Closed-form bounds for a C₁₄H₁₂ hydrocarbon with two hexagons in the Hubbard model

The molecule is C₁₄H₁₂, with the SMILES C=Cc1ccc2ccc(C=C)cc2c1. Its 14 carbons, numbered in that order, have one π orbital each, and the 15 bonds are 1–2–…–11, 12–13–14, 3–14, 6–13 and 9–12. The Hamiltonian is H = −t Σ hᵢⱼ + U Σ nᵢ↑nᵢ↓, where hᵢⱼ = Σσ (c†ᵢσ cⱼσ + h.c.) hops along a bond. Here t = 1 and U = 2, so energies are in units of t.

We bracket E₀, the lowest energy of this finite lattice model with 14 π electrons, from the bond graph and its spectrum. Working figures are rounded, while bounds come from interval arithmetic.

Bounds are rounded outwards (lower ones down, upper ones up), and working figures to the nearest. Gaps and percentages come from the printed bounds, and a percentage after “at least” is rounded down.

The graph is bipartite, with the seven atoms 1, 3, 5, 7, 9, 11 and 13 on one sublattice and seven on the other, so by Lieb's theorem the ground state has spin 0. Its adjacency matrix A has no zero eigenvalues, and the eigenvalues are ±x, where y = x² solves y⁷ − 15y⁶ + 85y⁵ − 233y⁴ + 329y³ − 235y² + 77y − 9 = 0. So x = 2.3731, 1.9319, 1.5455, 1.2441, 1, 0.6575 and 0.5176. Dropping the repulsion gives E₀ ≥ −2Σx ≥ −18.540.

Langer and Mattis's bound splits H − 7 by spin, into two copies of Tσ + 0.5Σsᵢ(nᵢσ − ½), where Tσ is one spin's hopping and sᵢ = 2nᵢ,−σ − 1 = ±1 is conserved. With s the diagonal matrix of those signs, each is at least −½tr√(A² + 0.25 − 0.5(As + sA)). Changing sign on one sublattice reverses only the last term, so by concavity it can be dropped:
E₀ ≥ 7 − tr√(A² + 0.25) ≈ 7 − 2(2.4252 + 1.9956 + 1.6244 + 1.3408 + 1.1180 + 0.8260 + 0.7197) = −13.0994, and the certified bound is E₀ ≥ −13.100.

Counting closed walks avoids the eigenvalues. From tr A² = 30, Jensen's inequality gives E₀ ≥ 7 − 14√(15/7 + 0.25) ≥ −14.657. The graph has 15 bonds, 20 two-bond paths, 26 three-bond paths, four three-armed stars and two 6-cycles, so tr A⁴ = 2×15 + 4×20 = 110 and tr A⁶ = 2×15 + 12×20 + 6×26 + 12×4 + 12×2 = 498. The Gauss rule with these moments of y = x² has nodes at the roots of 80y² − 459y + 355, 0.9214 and 4.8161, with weights 9.6093 and 4.3907. It can only overestimate √(y + 0.25), whose fourth derivative is negative, so E₀ ≥ −13.283, which recovers 88% of the 1.557 that Jensen lost.

From above, the free determinant has double occupancy 1/4 on each atom, so E₀ ≤ 7 − 2Σx ≤ −11.539. A self-consistent unrestricted determinant reaches −11.543, with |n↑ − n↓| = 0.29 (1, 11), 0.21 (2, 10), 0.19 (12, 14), 0.13 (4, 5, 7, 8), 0.11 (3, 9), 0.09 (6) and 0.08 (13) on the atoms in brackets.

The free determinant Φ can also be mixed with Σ(nᵢ↑ − ½)(nᵢ↓ − ½)Φ. Φ's bond orders pᵢⱼ = (sign A)ᵢⱼ are 0.909 (1–2), 0.409 (2–3), 0.550 (3–4), 0.662 (3–14), 0.736 (4–5), 0.551 (5–6), 0.508 (6–13) and 0.563 (12–13) up to symmetry. Before rounding, they have Σp⁴ = 3.088 over all pairs and Σp³ = 4.172 over bonds. By Wick's theorem the new state has norm² v = (14 + 2×3.088)/16 = 1.261, and lies (18.539 + 2×4.172)/(4v) = 5.330 above Φ. This two-state mixture has about −11.539 + 2.665 − √(2.665² + 4v), and gives E₀ ≤ −12.359.

With the two-state mixture, −13.100 ≤ E₀ ≤ −12.359, a gap of 6.0% of that state's binding energy from separate atoms. A matrix-product state of bond dimension 200 reaches −12.578, so at least 29% of that gap is on the upper side. Redoing the closed-form constructions at other U gives:

U | E₀ ≥ | ≤ free determinant | ≤ two-state mixture | gap to the best of these
0.25 | −17.691 | −17.664 | −17.679 | 0.068%
0.5 | −16.896 | −16.789 | −16.847 | 0.29%
1 | −15.456 | −15.039 | −15.266 | 1.2%
3 | −11.281 | −8.039 | −9.669 | 17%
4 | −9.849 | −4.539 | −7.097 | 39%